Making a bootstrap see the offset charge of two capacitively coupled Josephson junctions

Superconducting islands 1 and 2 and the ground, 0, are joined by the junctions 1–0 and 2–0 (area 0.5). A junction of the default area, 1, has capacitance C and Josephson energy 1, in units of e²/2C. A further capacitance C joins 1–2. H = 4(n − g)ᵀc⁻¹(n − g) + V, where c is the capacitance matrix in units of C, nⱼ = −i ∂/∂φⱼ counts Cooper pairs, with no cut-off, the offset charges are g = (0.25, 0.5), and
  V = −cos φ₁ − 0.5 cos φ₂.
Bound the ground energy E₀.

Bounds, including those on the charging energy, ε and the shift, are rounded outwards (lower ones down, upper ones up). Gaps and percentages come from the printed numbers.

Here c = [2, −1; −1, 1.5], so the charging energy at g = 0 is 3n₁² + 4n₁n₂ + 4n₂². With the offsets it is 3n₁² + 4n₁n₂ + 4n₂² − 3.5n₁ − 5n₂ + 1.6875. With uⱼ = exp(iφⱼ), n − g has the same commutators as n, so squares alone can't prove more than the ground energy at g = 0. But charges are integers, which makes each of these products P nonnegative:
  n₁(n₁ − 1), n₂(n₂ − 1), (n₁ + n₂)(n₁ + n₂ − 1), (n₁ − n₂)(n₁ − n₂ + 1)

Subtracting
  2.3n₂(n₂ − 1) + 0.3(n₁ + n₂)(n₁ + n₂ − 1)
leaves the charging energy 2.7n₁² + 3.4n₁n₂ + 1.4n₂² − 3.2n₁ − 2.4n₂ + 1.6875, which is at least 0.6268 for all real n. Its offset can only raise the energy, so E₀ ≥ 0.6268 + min ε, where ε is the local energy of any exp F under 2.7n₁² + 3.4n₁n₂ + 1.4n₂² + V. Take
  F = 0.26 cos φ₁ + 0.21 cos φ₂
  ∂₁F = −0.26 sin φ₁
  ∂₂F = −0.21 sin φ₂
  ε = −0.12213 − 0.298 cos φ₁ − 0.206 cos φ₂ + 0.09126 cos 2φ₁ + 0.09282 cos(φ₁ + φ₂) − 0.09282 cos(φ₁ − φ₂) + 0.03087 cos 2φ₂
A sum of squares proves ε ≥ −0.58, so E₀ ≥ 0.0468. With more harmonics,
  F = 0.29 cos φ₁ + 0.33 cos φ₂ − 0.01 cos 2φ₁ − 0.01 cos(φ₁ + φ₂) + 0.18 cos(φ₁ − φ₂) − 0.01 cos 2φ₂
  ε = −0.2023 − 0.17329 cos φ₁ − 0.0682 cos φ₂ + 0.003195 cos 2φ₁ + 0.09021 cos(φ₁ + φ₂) − 0.03819 cos(φ₁ − φ₂) + 0.02257 cos 2φ₂ − 0.01566 cos 3φ₁ − 0.02398 cos(2φ₁ + φ₂) + 0.06342 cos(2φ₁ − φ₂) − 0.02009 cos(φ₁ + 2φ₂) − 0.00796 cos(φ₁ − 2φ₂) − 0.00924 cos 3φ₂ + 0.00054 cos 4φ₁ + 0.00088 cos(3φ₁ + φ₂) − 0.0036 cos(3φ₁ − φ₂) + 0.001055 cos(2φ₁ + 2φ₂) + 0.01066 cos(2φ₁ − 2φ₂) + 0.00062 cos(φ₁ + 3φ₂) + 0.00108 cos(φ₁ − 3φ₂) + 0.00028 cos 4φ₂
Now ε ≥ −0.41, so E₀ ≥ 0.2168. On the charge states (−1, 1), (0, 0), (0, 1), (1, 0), (1, 1),
  H = [3.1875, 0, −0.5, 0, 0; 0, 1.6875, −0.25, −0.5, 0; −0.5, −0.25, 0.6875, 0, −0.5; 0, −0.5, 0, 1.1875, −0.25; 0, 0, −0.5, −0.25, 4.1875],
and the vector (0.18, 0.3, 1, 0.26, 0.15) gives E₀ ≤ 0.446.

Level L imposes ⟨O†O⟩ ≥ 0 on products of up to L of V's exponentials, or up to L − 1 and one charge, and ⟨O†PO⟩ ≥ 0 on products of up to L − 1. The duals are checked exactly. The gap is the distance to the best upper bound, relative to the shift E₀(g) − E₀(0) ≈ 0.620.

L | free moments | lower bound without P | with P | gap | seconds
1 | 15 | −0.34 | 0.14 | 0.47 | 0.03
2 | 67 | −0.1950 | 0.4102 | 0.029 | 0.2
3 | 167 | −0.19164 | 0.42776 | 9.0×10⁻⁴ | 2
4 | 315 | −0.191569 | 0.428292 | 4.4×10⁻⁵ | 18

A trial state with all |nⱼ| ≤ 15 gives E₀ ≤ 0.428319. At g = 0, the last bound without P and a similar trial state put E₀(0) in [−0.191569, −0.191567], so the shift lies in [0.619859, 0.619888]. At level 2 the heaviest term with P is about 1.6 O†PO, with P = n₂(n₂ − 1) and O ≈ 1 + 0.3u₁ − 0.2u₁⁻¹, rounded to tenths and without any smaller terms.

kept at level 2 (selected cases) | lower bound | part of the full gain
no P | −0.1950 | 0%
only ⟨P⟩ ≥ 0 | 0.3296 | 86.7%
only single islands' P | 0.3650 | 92.5%
only P = n₁(n₁ − 1) | −0.0922 | 17.0%
only P = n₂(n₂ − 1) | 0.3458 | 89.4%
only P = (n₁ + n₂)(n₁ + n₂ − 1) | −0.0697 | 20.7%
everything | 0.4102 | 100%

The last optimum without P has ⟨n⟩ = g, and its least ⟨P⟩ is ⟨n₂(n₂ − 1)⟩ = −0.24, which no integer charge allows.

As the first offset varies:

g₁ | E₀, from level 2 and a trial state
0 | [0.486, 0.507]
0.1 | [0.461, 0.484]
0.2 | [0.423, 0.444]
0.3 | [0.402, 0.420]
0.4 | [0.406, 0.424]